A nuclear rotor with two frozen quasiparticles at spin 13: bounds from sums of squares

A rigid core with rotational constants a_k = 4, 4, 1 carries a fixed angular momentum j = (11/2, 0, 9/2). Its energy is Σ a_k (S_k − j_k)², less the constant 141.25. On the 27 states of S = 13, with [S_x, S_y] = iS_z,
H = 4 S_x² + 4 S_y² + S_z² − 44 S_x − 9 S_z.
Bound the lowest eigenvalue E.

Bounds are rounded outwards (lower ones down, upper ones up). Gaps and percentages come from the printed numbers, unless stated otherwise.

A coherent state along the unit vector n has ⟨S_x²⟩ = 162.5 n_x² + 6.5, so ⟨H⟩ = 650 n_x² + 650 n_y² + 162.5 n_z² − 572 n_x − 117 n_z + 58.5. At n = (0.515, 0, √0.734775), E ≤ −44.574. At the unrounded minimum the curvatures of ⟨H⟩/S are 65.633 and 85.497, so harmonic fluctuations would lower its −44.5741 by (√85.497 − √65.633)²/4, to −44.9019 (uncertified). With m the projection on the unrounded best n, the states m = 12 and 11 lie 75.6 and 148 above m = 13, and |⟨13|H|11⟩| ≈ 7.16. Mixing m ≥ 11 gives E ≤ −44.9237, m ≥ 9 gives E ≤ −44.9340 and m ≥ 5 gives E ≤ −44.9344.

Berezin–Lieb. H is an integral over coherent-state projectors, which resolve the identity, of a function found by S_x → 14 n_x and S_x² → 14·14.5 n_x² − 7. So E is at least that function's minimum on the sphere. The function is 812 n_x² + 812 n_y² + 203 n_z² − 616 n_x − 126 n_z − 63. Adding −131.95 (n² − 1) and completing squares, E ≥ −63 + 131.95 − 308²/680.05 − 63²/71.05 ≥ −126.408.

Real squares. Adding −0.62 times the Casimir S_x² + S_y² + S_z² = 182 gives H − 112.84 = 3.38 S_x² + 3.38 S_y² + 0.38 S_z² − 44 S_x − 9 S_z. Completing each square, E ≥ 112.84 − 22²/3.38 − 4.5²/0.38 ≥ −83.645. Equality would need the sharp values S_x ≈ 6.51, S_y = 0 and S_z ≈ 11.8, against ΔS_x ΔS_y ≥ |⟨S_z⟩|/2 ≈ 5.9.

Complex squares are positive too, and bring in the commutators:
A = 3.2602 S_x + 3.2137 iS_y − 21.9225, A†A = 10.62890404 S_x² + 10.32786769 S_y² − 142.943469 S_x − 10.47730474 S_z + 480.59600625,
B = 0.2602 S_z − 0.155 iS_y − 2.89315, B†B = 0.024025 S_y² + 0.06770404 S_z² − 0.040331 S_x − 1.50559526 S_z + 8.3703169225.
With −0.7398 times the Casimir,
H − 134.6436 = 3.2602 S_x² + 3.2602 S_y² + 0.2602 S_z² − 44 S_x − 9 S_z = A†A/3.2602 + B†B/0.2602 + r S_y² − 21.9225²/3.2602 − 2.89315²/0.2602,
where r = 3.2602 − 3.2137²/3.2602 − 0.155²/0.2602 ≈ 4.0×10⁻⁶ > 0. So E ≥ 134.6436 − 21.9225²/3.2602 − 2.89315²/0.2602 ≥ −44.9383.

Diagonalization gives E ≤ −44.934470, which is about 0.360 below the best coherent state's −44.5741. Gaps are shares of that 0.360. The ground state's unrounded moments give ⟨A†A/3.2602⟩ ≈ 0.00018, ⟨B†B/0.2602⟩ ≈ 0.0035 and ⟨r S_y²⟩ ≈ 2.2×10⁻⁵. The harmonic estimate is too high by 9.0%. The best sums of squares of polynomials of degree d in the spin give these bounds, beside the (uncertified) moments of their dual solutions. Each row has its own certificate, which isn't printed, so d = 1 can beat the rounded squares above.
d | operators | E ≥ | gap | ⟨S_x²⟩ | ⟨S_y²⟩ | ⟨S_z²⟩ | ⟨S_x⟩ | ⟨S_z⟩ | time
1 | 4 | −44.938203 | 1.0% | 50.70 | 5.64 | 125.66 | 6.72 | 11.12 | 20 ms
2 | 9 | −44.934472 | 0.00056% | 50.68 | 5.65 | 125.67 | 6.72 | 11.12 | 50 ms
exact | – | −44.934471 | – | 50.68 | 5.65 | 125.67 | 6.72 | 11.12 | –

For other spins, with the linear terms multiplied by S/13, the energy, that scale and each method's gap are below. The row S = 13 uses the figures above, and the others unrounded ones.
S | E ≤ | scale | Berezin–Lieb | real squares | d = 1 | d = 2
3 | 5.641 | 0.185 | 11371% | 4656% | 1142% | 0.55%
13/2 | 0.299 | 0.222 | 19036% | 8642% | 1.3% | ≤0.01%
13 | −44.934 | 0.360 | 22632% | 10753% | 1.0% | 0.00056%
26 | −272.792 | 0.654 | 24448% | 11890% | 0.59% | ≤0.01%
52 | −1277.984 | 1.25 | 25379% | 12491% | 0.31% | ≤0.01%